Five neutrons in the 0g9/2 shell with a Gaussian force: bounds on the lowest I = 5/2 level

Five neutrons occupy one j = 9/2 orbit, a finite basis of 10 states, as in the simplest model of ⁷³Ni on a ⁶⁸Ni core. In MeV,
H = −2 n₀ − 0.97 n₂ − 0.49 n₄ − 0.3 n₆ − 0.23 n₈,
where n_J counts the pairs of angular momentum J = 0, 2, …, 8. The pair energies come, scaled and rounded, from an attraction ∝ exp(−r²/μ²) that acts only in even partial waves, with μ = 1 in units of the oscillator length. Bound E, the lowest of the two levels with total spin I = 5/2.

Bounds are rounded outwards (lower ones down, upper ones up), and the certificate's collected terms down. Gaps and percentages come from the printed numbers.

⟨H⟩ depends only on the mean n_J ≥ 0, so minimizing it under any conditions that every state obeys bounds E from below. There are 5·4/2 = 10 pairs, so E ≥ 10·(−2) = −20. Written as a sum over pairs, I² fixes X = 6 n₂ + 20 n₄ + 42 n₆ + 72 n₈ at I(I + 1) + 5·3·j(j + 1) = 35/4 + 1485/4 = 380. These sum rules give −10.66, at n₀ = 85/18 and n₈ = 95/18.

The square of the rank-k multipole operator (k = 2, …, 9) can't be negative. Recoupled into pairs, it is G_k = 5 + 2 Σ R_k(J) n_J ≥ 0, with R_k(J) = −10{9/2 9/2 J; 9/2 9/2 k} (a 6j symbol). With v particles unpaired (the seniority), the quasi-spin Casimir gives n₀ = (5 − v)(7 − v)/20. The levels divide into 1 with v = 3 and 1 with v = 5, so n₀ ≤ 2/5.

Of these 9 inequalities the minimum violates five. Each step imposes the violated one that raises the bound most. Only the closest runners-up are named, and bounds come from the unrounded minima.
1. Imposing n₀ ≤ 2/5 gives E ≥ −6.50, at n₀ = 2/5, n₂ ≈ 4.72 and n₈ ≈ 4.88. In its place, G₉ (which was −4.4) would give −7.01, G₃ (which was −9.6) would give −7.05 and G₅ (which was −7.0) would give −8.16.
2. G₃ = 5 − (858 n₀ + 299 n₂ − 347 n₄ − 160 n₆ + 420 n₈)/429 is −3.87 there. Imposing G₃ ≥ 0 gives E ≥ −5.70, at n₀ = 2/5, n₂ ≈ 2.77, n₄ ≈ 2.47 and n₈ ≈ 4.36. In its place, G₉ (which was −0.95) would give −6.00.
Now all 9 hold. For a certificate, subtract the conditions with rounded multipliers, collect terms, and give all 10 pairs the lowest coefficient:
H ≥ H − 0.689 (2/5 − n₀) − 0.206 G₃ − 0.0121 (X − 380)
≥ 3.2924 − 0.8990 n₀ − 0.8991 n₂ − 0.8987 n₄ − 0.8851 n₆ − 0.8996 n₈
≥ 3.2924 − 10·0.8996 ≥ −5.71. The unrounded certificate, which isn't printed, proves the stronger −5.70.
Leaving out one group at a time, the linear program falls to −6.60 without seniority and to −6.50 without the odd-rank G_k, and can spare the even-rank G_k.

Trial states in this sector bound E from above. One of greatest G₂, with n_J ≈ 0, 2.70, 1.94, 2.03, 3.33, gives E ≤ −4.94. The best I = 5/2 vector in 18 determinants (20 ms), with n_J ≈ 0.40, 1.29, 3.37, 1.69, 3.25, gives E ≤ −4.95. (The state of seniority 3 does as well, to two decimals.) The best vector's excess of 0.76 MeV over −5.71 comes from the certificate's terms (multiplier times value in the unrounded state), led by 0.206·3.48 for G₃ (94%) and 0.0145·1.69 for n₆ (3%). The other 3% is rounding and smaller terms.

For O of the form a†a†a† (T1) or a†a†a (T2), the three-body terms of O†O + OO† ≥ 0 cancel, which leaves 22 matrix conditions on the n_J, of size ≤ 5. Step 2 violates ten, above all T2 at rank 3/2. That one implies 109 n₀ + 19 n₂ + 15 n₄ + 233 n₆ − 123 n₈ ≥ 0, where step 2 has −403, and this cut alone gives −5.68. With all 22, a minimum (uncertified) has n_J ≈ 0.40, 2.51, 1.68, 1.93, 3.47.
conditions | E ≥ | gap | time
sum rules | −10.66 | 323% | <1 ms
linear program | −5.70 | 42% | <1 ms
+ T1 | −5.48 | 30% | 20 ms
+ T2 | −5.44 | 28% | 30 ms
Gaps to the upper bound are shares of the 1.77 MeV spread of the pair energies. So −5.44 ≤ E ≤ −4.95 MeV, with the lower bound from the T2 row, whose own certificate isn't printed.

Nearby spins have these numbers of levels, two lower bounds and upper bound.
I | levels | linear program | + T1, T2 | E ≤
1/2 | 1 | −5.52 | −4.99 | −4.50
3/2 | 1 | −5.76 | −5.43 | −4.64
5/2 | 2 | −5.70 | −5.44 | −4.95
7/2 | 2 | −5.62 | −5.38 | −5.32
9/2 | 3 | −6.06 | −5.95 | −5.81
11/2 | 2 | −5.37 | −5.16 | −4.74
13/2 | 2 | −5.22 | −5.00 | −4.83
15/2 | 2 | −5.03 | −4.82 | −4.31
The ground state lies at or below −5.81. Run on all 12 possible spins, listed or not, the linear program proves that it has I = 9/2, the least bound among the rest being −5.76 at I = 3/2.